Ising chain of six spins with a uniform cavity mode

With Pauli matrices X, Y, Z, and no cut-off on the quanta, whose energy is the unit,
H = h + a†a + gV(a + a†), g = 0.3,
h = 0.25(X₁ + X₂ + X₃ + X₄ + X₅ + X₆) + 0.5(Z₁Z₂ + Z₂Z₃ + Z₃Z₄ + Z₄Z₅ + Z₅Z₆),
V = Z₁ + Z₂ + Z₃ + Z₄ + Z₅ + Z₆.
Enclose the lowest energy E.

Bounds are rounded outwards (lower ones down, upper ones up). Gaps come from the printed numbers.

h has the lowest level −2.761. With |A|² = A†A, dropping |a + gV|² leaves h − 0.09V² ≥ −2.861, where
V² = 6 + 2(Z₁Z₂ + Z₁Z₃ + Z₁Z₄ + Z₁Z₅ + Z₁Z₆ + Z₂Z₃ + Z₂Z₄ + Z₂Z₅ + Z₂Z₆ + Z₃Z₄ + Z₃Z₅ + Z₃Z₆ + Z₄Z₅ + Z₄Z₆ + Z₅Z₆).
The bound ignores the commutators
C = [h, V] = −0.5i(Y₁ + Y₂ + Y₃ + Y₄ + Y₅ + Y₆),
D = [V, C] = −X₁ − X₂ − X₃ − X₄ − X₅ − X₆,
C†C = 1.5 + 0.5(Y₁Y₂ + Y₁Y₃ + Y₁Y₄ + Y₁Y₅ + Y₁Y₆ + Y₂Y₃ + Y₂Y₄ + Y₂Y₅ + Y₂Y₆ + Y₃Y₄ + Y₃Y₅ + Y₃Y₆ + Y₄Y₅ + Y₄Y₆ + Y₅Y₆).

Eigenstates have ⟨[H, Va]⟩ = ⟨(C − V)a − gV²⟩ = 0. Adding cg times this and its adjoint turns the square into |a + g(1 − c)V − gcC|², and leaves h − g²[(1 + c²)V² − c(1 − c)D + c²C†C]. Its lowest level, a lower bound on E for any c, is at least −2.834 at c = 0.15, −2.830 at 0.2, −2.829 at 0.25, −2.831 at 0.3 and −2.844 at 0.4 (near the best of eleven values tried, 20 ms in all). For c = 0.25 the operator is
h − 0.095625V² + 0.016875D − 0.005625C†C = −0.5821875 + 0.233125(X₁ + X₂ + X₃ + X₄ + X₅ + X₆) − 0.0028125(Y₁Y₂ + Y₁Y₃ + Y₁Y₄ + Y₁Y₅ + Y₁Y₆ + Y₂Y₃ + Y₂Y₄ + Y₂Y₅ + Y₂Y₆ + Y₃Y₄ + Y₃Y₅ + Y₃Y₆ + Y₄Y₅ + Y₄Y₆ + Y₅Y₆) + 0.30875(Z₁Z₂ + Z₂Z₃ + Z₃Z₄ + Z₄Z₅ + Z₅Z₆) − 0.19125(Z₁Z₃ + Z₁Z₄ + Z₁Z₅ + Z₁Z₆ + Z₂Z₄ + Z₂Z₅ + Z₂Z₆ + Z₃Z₅ + Z₃Z₆ + Z₄Z₆).

The adiabatic bound works with the coordinate q = (a + a†)/2 instead. The zero-point energy of an oscillator of frequency κ gives a†a ≥ (1 − κ²)q² − (1 − κ)/2, and what is left can be minimized at each q. The lowest level of h + 0.6qV is concave in q, so it lies above its chords, and its slope is at most 3.6 in size. At q = 0, ±0.4, …, ±2.4 it is at least −2.762, −2.801, −2.997, −3.455, −4.164, −5.199, −6.456. With κ = 0.55 the worst piece is −2.762 − 0.0975q + 0.6975q² − 0.225, at q ≈ 0.070, so E ≥ −2.991. A finer and wider grid gives −2.987 at κ = 0.55, and a coherent state at q = 0 gives E ≤ −2.761.

Ritz gives −2.7938 with 1 quantum, −2.7996 with 2, −2.801035 with 4 and −2.8010985 with 8. From below, E ≥ x if every 64×64 pivot Fₙ = h + n − x − (n + 1)g²VFₙ₊₁⁻¹V is positive, where a completed square shows Fₙ ≥ n/2 for large n. With that and Ritz at 23 quanta, E is in [−2.8010987, −2.8010986] (0.1 s). Relative to the shift from h's level (≈ 0.0401) the gaps are 149% (square), 70% (commutator) and 464% (adiabatic).

uncertified means | h | V² | D | C†C
lowest level at c = 0 | −2.71 | 1.71 | 3.04 | 1.59
at c = 0.25 | −2.72 | 1.57 | 2.89 | 1.58
Ritz state, with ⟨a†a⟩ ≈ 0.033 | −2.72 | 1.22 | 2.53 | 1.79

As g varies, with the lower bounds on the left:
g | square | commutator (c) | adiabatic (κ) | E | coherent state
0.075 | −2.766 | −2.764 (0.25) | −2.777 (0.97) | [−2.763, −2.762] | −2.761
0.15 | −2.780 | −2.774 (0.25) | −2.812 (0.9) | [−2.769, −2.768] | −2.761
0.225 | −2.808 | −2.792 (0.25) | −2.887 (0.75) | [−2.781, −2.780] | −2.761
0.3 | −2.861 | −2.829 (0.25) | −2.987 (0.55) | [−2.802, −2.801] | −2.761
0.45 | −4.955 | −4.953 (0.02) | −5.403 (0.05) | [−4.920, −4.919] | −4.908
0.6 | −10.529 | −10.528 (0.01) | −11.015 (0) | [−10.516, −10.515] | −10.505